One electron in CLi₂¹¹⁺, with neighbouring nuclei 1.2 bohr apart

Nuclei of charges 6, 3 and 3 are fixed at the corners of an equilateral triangle of side 1.2 bohr. In atomic units and in the continuum, an electron has h = −∇²/2 − Σ Zₖ/rₖ. Bound its lowest level E.

Final and intermediate bounds are rounded outwards (lower ones down, upper ones up), with their coefficients rounded in the safe direction. Gaps come from the printed bounds.

1. The united atom. With kinetic shares 1/2, 1/4, 1/4, h is an average of atoms of charge 12, so E ≥ −12²/2 = −72.

2. A ball around each nucleus. For any vector field F, −∇² ≥ div F − F². Take F outward, of size Z(1 − x²) with x = r/a, in disjoint balls of radius a, and zero outside. In a ball that leaves the potential −W, with W ≤ Z²(1 − x²)²/2 + 2Zx/a + Σ Zₖ/(dₖ − ax), summed over the other nuclei at distances dₖ. That sum is convex, so it lies below its chord. The resulting quartic is convex for x ≥ 0.6, and below that x² − x⁴/2 ≥ 0.82x². Outside the balls the attraction is harmonic, so it peaks on a surface, where it's below W. Hence E ≥ −max W.
Nucleus 1, a = 0.72: the chord runs from 6/1.2 = 5 to 6/0.48 = 12.5, so
W ≤ 23 + 24.17x − 36x² + 18x⁴ ≤ max(23 + 24.17²/(4·29.52), 29.17) = 29.17.
Nuclei 2 and 3, a = 0.48: the chord runs from 9/1.2 = 7.5 to 9/0.72 = 12.5, so
W ≤ 12 + 17.5x − 9x² + 9x⁴/2 ≤ max(12 + 0.6·17.5 − 0.36·7.38, 25) = 25.
So E ≥ −29.17.

3. A trial state. Put e^(−s) at nucleus 1, with s = 6r. Its kinetic energy is (1/2)·6², and its potential is 6·v(s), with v = 1/s − (1/s + 1)e^(−2s).
Charge 6 at the centre: v = 1.
Charge 6 at distance 1.2: s = 7.2 and v ≥ 0.13888.
So E ≤ (1/2)·6² − 6·(6 + 6·0.13888) ≤ −22.99.

Result: −29.17 ≤ E ≤ −22.99. Relative to the trial state's total binding, 22.99, the gaps are 213% (united atom) and 26.9% (balls). The nuclei repel by 45/1.2 = 37.5, so the total is at least 8.33, above the −18 of separated nuclei.

Second case. Nuclei of charges 6, 3 and 3 are fixed at the corners of an equilateral triangle of side 2 bohr.

1. The united atom. As in the last case.

2. A ball around each nucleus.
Nucleus 1, a = 1.2: the chord runs from 6/2 = 3 to 6/0.8 = 7.5, so
W ≤ 21 + 14.5x − 36x² + 18x⁴ ≤ max(21 + 14.5²/(4·29.52), 17.5) ≤ 22.79.
Nuclei 2 and 3, a = 0.8: the chord runs from 9/2 = 4.5 to 9/1.2 = 7.5, so
W ≤ 9 + 10.5x − 9x² + 9x⁴/2 ≤ max(9 + 0.6·10.5 − 0.36·7.38, 15) = 15.
So E ≥ −22.79.

3. A trial state. Put e^(−s) at nucleus 1, with s = 6r. Its kinetic energy is (1/2)·6², and its potential is 6·v(s), with v = 1/s − (1/s + 1)e^(−2s).
Charge 6 at the centre: v = 1.
Charge 6 at distance 2: s = 12 and v ≥ 0.083333.
So E ≤ (1/2)·6² − 6·(6 + 6·0.083333) ≤ −20.99.

Result: −22.79 ≤ E ≤ −20.99. Relative to the trial state's total binding, 20.99, the gaps are 243% (united atom) and 8.6% (balls). The nuclei repel by 45/2 = 22.5, so the total is at least −0.29, above the −18 of separated nuclei.

Third case. Nuclei of charges 6, 3 and 3 are fixed at the corners of an equilateral triangle of side 3 bohr.

1. The united atom. As in the last case.

2. A ball around each nucleus.
Nucleus 1, a = 1.65: the chord runs from 6/3 = 2 to 6/1.35 ≤ 4.445, so
W ≤ 20 + 9.718x − 36x² + 18x⁴ ≤ max(20 + 9.718²/(4·29.52), 11.718) ≤ 20.80.
Nuclei 2 and 3, a = 1.35: the chord runs from 9/3 = 3 to 9/1.65 ≤ 5.455, so
W ≤ 7.5 + 6.900x − 9x² + 9x⁴/2 ≤ max(7.5 + 6.900²/(4·7.38), 9.9) = 9.9.
So E ≥ −20.8.

3. A trial state. Put e^(−s) at nucleus 1, with s = 6r. Its kinetic energy is (1/2)·6², and its potential is 6·v(s), with v = 1/s − (1/s + 1)e^(−2s).
Charge 6 at the centre: v = 1.
Charge 6 at distance 3: s = 18 and v ≥ 0.055555.
So E ≤ (1/2)·6² − 6·(6 + 6·0.055555) ≤ −19.99.

Result: −20.8 ≤ E ≤ −19.99. Relative to the trial state's total binding, 19.99, the gaps are 260% (united atom) and 4.1% (balls). The nuclei repel by 45/3 = 15, so the total is at least −5.8, above the −18 of separated nuclei.